Bounds on the charge gap of a C₁₂H₁₂ non-Kekulé diradical with one heptagon in the Hubbard model

The molecule is C₁₂H₁₂, with the SMILES [CH2]C1=CC(=CC=C)C=C([CH2])C=C1. Its 12 carbons, numbered in that order, have one π orbital each, and the 12 bonds are 1–2–…–7, 8–9–10, 11–12, 2–12, 4–8 and 9–11. The Hamiltonian is H = −t Σ hᵢⱼ + U Σ nᵢ↑nᵢ↓, where hᵢⱼ = Σσ (c†ᵢσ cⱼσ + h.c.) hops along a bond. Here t = 1 and U = 2, so energies are in units of t.

E(N) is the lowest energy of this finite lattice model with N π electrons and any spin. We bound Δ = E(13) + E(11) − 2E(12), the model's ionization energy less its electron affinity.

Bounds are rounded outwards (lower ones down, upper ones up). Differences and percentages come from the printed numbers.

The Hückel levels are −2.2371, −1.6946, −1.6180, −1.1455, −0.4680, 0 (twice), 0.6180, 0.9338, 1.4904, 2 and 2.1211, so 12 free electrons leave an open shell, with two in the two orbitals at 0.

energy | N = 11 | N = 12 | N = 13 | second difference
free electrons | −14.3264 | −14.3264 | −14.3264 | 0.0000
least interaction energy | 0 | 0 | 2 | 2
best determinant found (upper bounds) | −9.634 | −8.861 | −7.502 | 0.586
Lanczos vector (upper bounds) | −10.298 | −9.580 | −8.253 | 0.609

The Lanczos vectors have spins 1/2, 1 and 1/2. To prove Δ > 0, lower bounds on E(11) and E(13) must add up to more than 2×(−9.580) = −19.160. For each N we minimize ⟨H⟩ over moments for which ⟨A†B⟩ is a positive semidefinite matrix and ⟨A†(Σnᵢ − N)⟩ = 0, averaging over the symmetry (1↔10, 2↔9, 3↔8, 11↔12), and verify the dual solution in interval arithmetic. For N = 11 and 13 every multiplet has a member with total Sᶻ = ½, so that is fixed too. Rung 0 draws A and B from 1, cᵢσ, nᵢ, nᵢ↑nᵢ↓, cᵢ↑cᵢ↓ and the spins Sᵢ, and each later rung adds a family, all together with adjoints, spin-rotated images and i ↔ j.

rung | added | most moments | seconds | E(11) ≥ | E(12) ≥ | E(13) ≥ | Δ ≥ | Δ ≤
0 | – | 506 | 0.9 | −14.327 | −14.320 | −12.325 | −7.492 | 10.089
1 | nᵢ↓cᵢ↑ on the 12 atoms | 726 | 1.1 | −11.066 | −10.353 | −9.023 | −0.929 | 2.155
2 | Sᶻᵢcⱼ↑ + S⁻ᵢcⱼ↓ on the 12 bonds | 1523 | 8.3 | −10.685 | −9.919 | −8.643 | −0.168 | 1.287
3 | Sᶻᵢcₖ↑ + S⁻ᵢcₖ↓ on the 15 pairs i, k two bonds apart | 3248 | 61 | −10.541 | −9.785 | −8.500 | 0.119 | 1.019
4 | c†ᵢσ cⱼσ′ and cᵢσ cⱼσ′ on the 12 bonds | 4278 | 98 | −10.535 | −9.782 | −8.494 | 0.131 | 1.013

Rung 3 is the first to prove Δ > 0. By the last, 12 electrons are favoured over both 11 and 13 for every chemical potential between −9.580 + 10.535 = 0.955 and −8.494 + 9.580 = 1.086. The last brackets on the three energies are 0.237, 0.202 and 0.241 wide, which makes that on Δ 0.882 wide, or 145% of the trial states' |Δ|.

Rung 2 gives these bounds when it is told less about the sector.

rung 2 with | E(11) ≥ | E(12) ≥ | E(13) ≥ | Δ ≥ | Δ ≤
no condition on Sᶻ | −10.729 | −9.919 | −8.693 | −0.262 | 1.287
only ⟨Σnᵢ⟩ = N | −10.729 | −9.919 | −8.693 | −0.262 | 1.287

These are some of the last rung's uncertified moments, with the symmetry-averaged trial states' in brackets.

moment | N = 11 | N = 12 | N = 13
⟨n₁⟩ | 0.917 (0.901) | 1.011 (1.016) | 1.112 (1.161)
⟨n₂⟩ | 0.931 (0.933) | 0.999 (1.000) | 1.062 (1.062)
⟨n₃⟩ | 0.879 (0.800) | 0.992 (0.987) | 1.107 (1.180)
⟨n₄⟩ | 0.920 (0.915) | 0.997 (0.997) | 1.069 (1.066)
⟨n₅⟩ | 0.895 (0.967) | 1.007 (1.008) | 1.123 (1.037)
⟨n₆⟩ | 0.945 (0.977) | 1.001 (1.001) | 1.060 (1.021)
⟨n₇⟩ | 0.910 (0.970) | 1.004 (1.004) | 1.101 (1.031)
Σ⟨nᵢ↑nᵢ↓⟩ | 1.429 (1.565) | 1.821 (1.911) | 2.437 (2.590)

For other values of U rung 2 gives:

U | E(11) | E(12) | E(13) | Δ ≥ | trial Δ | Δ ≤
1 | [−12.255, −12.076] | [−11.883, −11.720] | [−11.228, −11.059] | −0.043 | 0.305 | 0.631
4 | [−8.569, −7.854] | [−7.156, −6.587] | [−4.529, −3.786] | 0.076 | 1.534 | 2.672
8 | [−6.450, −5.490] | [−4.319, −3.774] | [1.567, 2.562] | 2.665 | 4.620 | 5.710
16 | [−4.917, −3.926] | [−2.296, −1.967] | [11.089, 12.107] | 10.106 | 12.115 | 12.773